A particle in a dodecomino

· · A · ·
B C D · ·
E F G H I
· J K L ·

A to L are unit squares. Bound the lowest eigenvalue λ of the continuum −∇² in the lettered region, with ψ = 0 on its walls. How is the kinetic energy shared between the directions?

Bounds, including the ranges in percent, are rounded outwards (lower ones down, upper ones up). Gaps and those ranges come from the printed bounds.

Enlarging the region lowers λ, so the enclosing 5×4 box gives λ ≥ π²(1/25 + 1/16) ≥ 1.011. Rounding it into a disc of the same area 12 also lowers it (Faber–Krahn), so λ ≥ 2.4048²π/12 ≥ 1.514. Along a wall-to-wall chord of length ℓ, the kinetic energy is at least π²/ℓ² per unit probability. Summed over the axis-parallel chords through a point, 1/ℓ² is 1/25 + 1/16 = 41/400 in G; 1/25 + 1/9 = 34/225 in F; 1/16 + 1/9 = 25/144 in D and K; 1/9 + 1/9 = 2/9 in C and J; 1/25 + 1/4 = 29/100 in E and H; 1/9 + 1/4 = 13/36 in B and L; and no less in A and I. So λ ≥ 41π²/400 ≥ 1.011.

The inscribed 3×2 rectangle BCDEFG gives λ ≤ 13π²/36 ≤ 3.565. A better trial state mixes the normalized ground states of four rectangles, each extended by zero: u₁ on BCDEFG (3×2, level 3.565), u₂ on CDFGJK (2×3, level 3.565), u₃ on FGHJKL (3×2, level 3.565) and u₄ on ADGK (1×4, level 10.49). Where they overlap, (∫uᵢuⱼ, ∫∇uᵢ·∇uⱼ) is (0.656, 1.44) for u₁u₂ and u₂u₃; (0.193, −0.458) for u₁u₃; (0.303, 0.521) for u₁u₄; (0.534, 1.65) for u₂u₄; (0.429, 0.737) for u₃u₄. These are rounded to the safe side, and ψ = 10u₁ + 4u₂ + 10u₃ + u₄ has ∫ψ² ≥ 379.472 and ∫|∇ψ|² ≤ 957.69, so λ ≤ 2.524.

Hersch's method gives each shared edge its own number p, and adds p∫ψ² over that edge to the energy on one side and −p∫ψ² on the other, which changes nothing in total. Each square then separates into intervals with these Robin coefficients at their ends (∞ at walls), and λ is at least the lowest square's level. The table gives each interval's two coefficients and its ground state, with rounded constants and coordinates measured within the square, and adds up the exact levels, each rounded down.

square | x ends: ground state | y ends: ground state | level ≥
A | (∞, ∞): sin(πx) | (−2.8, ∞): sinh(2.78(1−y)) | 9.869 − 7.720 = 2.149
B | (∞, −0.79): sin(0.777x) | (−0.43, ∞): sin(1.24(1−y)) | 0.604 + 1.527 = 2.131
C | (0.79, −0.06): cos(0.738x − 0.82) | (−0.41, ∞): sin(1.26(1−y)) | 0.544 + 1.575 = 2.119
D | (0.06, ∞): sin(1.61(1−x)) | (−0.93, 2.8): sinh(0.676(1−y) + 0.25) | 2.585 − 0.458 = 2.127
E | (∞, −1.35): sinh(1.06x) | (∞, 0.43): sin(1.80y) | −1.127 + 3.256 = 2.129
F | (1.35, −0.01): cos(0.948x − 0.96) | (1.02, 0.41): cos(1.10y − 0.75) | 0.898 + 1.215 = 2.113
G | (0.01, 1.26): cos(0.940x − 0.011) | (0.48, 0.93): cos(1.11y − 0.41) | 0.884 + 1.226 = 2.110
H | (−1.26, 2.8): sinh(1.16(1−x) + 0.44) | (0.56, ∞): sin(1.86(1−y)) | −1.351 + 3.470 = 2.119
I | (−2.8, ∞): sinh(2.78(1−x)) | (∞, ∞): sin(πy) | −7.720 + 9.869 = 2.149
J | (∞, −0.14): sin(1.48x) | (∞, −1.02): sinh(0.245y) | 2.179 − 0.061 = 2.118
K | (0.14, 0.67): cos(0.839x − 0.17) | (∞, −0.48): sin(1.19y) | 0.704 + 1.407 = 2.111
L | (−0.67, ∞): sin(0.963(1−x)) | (∞, −0.56): sin(1.10y) | 0.927 + 1.209 = 2.136

Hence λ ≥ 2.110, set by G. Subdividing tightens this. Each row below uses the optimal p on its grid for the lower bound, and Rayleigh–Ritz with piecewise biquadratic functions for the upper one. Graded parts grow as 1:3:5:… from both ends.

parts per side | numbers p | functions | lower | upper | gap/upper | time
1 | 15 | 31 | 2.116 | 2.313 | 8.5% | 8 ms
2 equal | 78 | 157 | 2.186 | 2.291 | 4.6% | 20 ms
4 equal | 348 | 697 | 2.232 | 2.282 | 2.2% | 60 ms
8 equal | 1464 | 2929 | 2.256 | 2.279 | 1.0% | 0.2 s
8 graded | 1464 | 2929 | 2.265 | 2.277 | 0.53% | 0.2 s
16 graded | 6000 | 12001 | 2.2729 | 2.2763 | 0.15% | 1.0 s

The certificate's 2.110 closes 78% of the gap between Faber–Krahn's 1.514 and the upper bound 2.2763.

Let T be the ground state's kinetic energy along the x axis. Multiplying that term by t is the same as dividing lengths along the axis by √t, and the new level is at most 2.2763 + (t − 1)T.

t | lower | upper | hence
0.25 | 1.3997 | 1.4028 | T ≤ 1.17
0.64 | 1.9060 | 1.9105 | T ≤ 1.03
0.81 | 2.0844 | 2.0894 | T ≤ 1.01
1.21 | 2.4662 | 2.4725 | T ≥ 0.904
1.44 | 2.6716 | 2.6786 | T ≥ 0.898
4 | 4.678 | 4.694 | T ≥ 0.800

With 2.2729 ≤ λ ≤ 2.2763, T is 39% to 45% of λ along x (the best trial state has 42.0%).